Three electrons in a triple well, in one dimension

Three electrons (ħ = m = 1) move in the continuum on the whole line, in the potential v(x) = −6 exp(−(x + 2.5)²/0.5625) − 6 exp(−x²/0.5625) − 7 exp(−(x − 2.5)²/0.5625). They have the softened Coulomb repulsion w(r) = 1/√(r² + 0.25). E is the lowest doublet, and E′ the lowest quartet.

Bounds, including those on v, orbital energies and Onsager's cost, are rounded outwards (lower ones down, upper ones up). Gaps and the percentage recovered come from the printed numbers.

Cutting the line at ±6 with Neumann conditions can only lower E, and v ≥ −0.001 outside. With one, two or three electrons out there, their repulsion dropped and the rest bounded as below, the energy is at least −8.681 − 0.001 = −8.682, −4.846 − 2 × 0.001 = −4.848 or −3 × 0.001 = −0.003. So a lower bound for |x| < 6 holds on the whole line, up to −8.682.

Inside the cuts, orbitals 1 to 4 have energies of at least −4.846, −4.067, −4.001, −1.477. Dropping w gives E ≥ −2 × 4.846 − 4.067 = −13.759.

Onsager: w is positive definite, so the three electrons with countercharges 0.8, 0.6 and 1.3 at −2.5, 0 and 2.5 have energy ≥ 0, self-terms included. In place of their repulsion, v gains 0.8w(|x + 2.5|) + 0.6w(|x|) + 1.3w(|x − 2.5|), at a cost of ½(3 + 0.8² + 0.6² + 1.3²)w(0) + 1.26w(2.5) + 1.04w(5) ≤ 6.392. The new levels inside the cuts give E ≥ −2 × 2.270 − 2.216 − 6.392 = −13.148, recovering 33% of w's effect (about 1.85).

A preliminary trial state gives E ≤ −11.9. Bazley's inequality w ≥ P[P(w + c)⁻¹P]⁻¹P − c holds for any projection P and shift c > 0. If P keeps the orbital products with energy under the cutoff −11.9 + 3c, all others stay at or above −11.9, and a finite matrix gives the bound. Projected singly, the pairs in the orbitals (1,1,2), even or odd under exchange, would trade means for harmonic means:
pair | number | ⟨w⟩ | 1/⟨1/(w + 0.5)⟩ − 0.5
(1,1) even | 1 | 1.555 | 1.472
(1,2) odd | 1.5 | 0.316 − 0.002 ≈ 0.314 | 0.296
(1,2) even | 0.5 | 0.316 + 0.002 ≈ 0.318 | 0.298
First order is about −13.759 + 1.555 + 1.5 × 0.314 + 0.5 × 0.318 ≈ −11.574. The cutoff −10.4 keeps ten doublets and gives −11.927. The best trial state's main configurations in the first eight orbitals have these uncertified weights.
orbitals | energy | in that matrix's lowest state | in the best trial state
(1,2,3) | −4.846 − 4.067 − 4.001 = −12.914 | 0.5209 | 0.5497
(1,2,2) | −4.846 − 2 × 4.067 = −12.980 | 0.1435 | 0.1732
(1,3,3) | −4.846 − 2 × 4.001 = −12.848 | 0.1123 | 0.1341
(1,1,2) | −2 × 4.846 − 4.067 = −13.759 | 0.1179 | 0.0735
(1,1,3) | −2 × 4.846 − 4.001 = −13.693 | 0.1046 | 0.0670
(2,2,3) | −2 × 4.067 − 4.001 = −12.135 | 0.0005 | 0.0005
(2,3,3) | −4.067 − 2 × 4.001 = −12.069 | 0.0003 | 0.0004
all others | – | under 0.0005 | 0.0016

Rayleigh–Ritz with walls at ±6 gives upper bounds, and gaps are relative to w's effect, 1.85.
c | cutoff | Neumann states | lower | upper | gap | time
0.5 | −10.4 | 10 | −11.927 | −11.899 | 1.5% | 30 ms
1 | −8.9 | 34 | −11.9132 | −11.9044 | 0.48% | 30 ms
2 | −5.9 | 111 | −11.9076 | −11.9057 | 0.10% | 40 ms
3 | −2.9 | 288 | −11.90678 | −11.90607 | 0.038% | 70 ms
5 | 3.1 | 934 | −11.90639 | −11.90621 | 0.0097% | 0.46 s
At the fixed cutoff −2.9, c = 0.15 gives −11.90870, c = 1.5 gives −11.90720, c = 3 gives −11.90678 and c = 3.3 gives only the omitted states' −2.9 − 3 × 3.3 = −12.8. Altogether −11.90639 ≤ E ≤ −11.90621.

The same method encloses the other state.
state | bound without w (inside the cuts) | main orbitals and weight | lower | upper | minus E
lowest quartet | −12.914 | (1,2,3), over 99% | −11.8893174 | −11.8893134 | [0.0168926, 0.0170766]

Other repulsions give:
w | E | E′ − E
0.1/√(r² + 0.25) | [−13.54619, −13.54603] | [0.73603, 0.73620]
0.25/√(r² + 0.25) | [−13.24484, −13.24401] | [0.58802, 0.58887]
0.5/√(r² + 0.25) | [−12.7568, −12.7542] | [0.35439, 0.35700]
1.5/√(r² + 0.25) | [−11.38592, −11.38584] | [0.00464, 0.00474]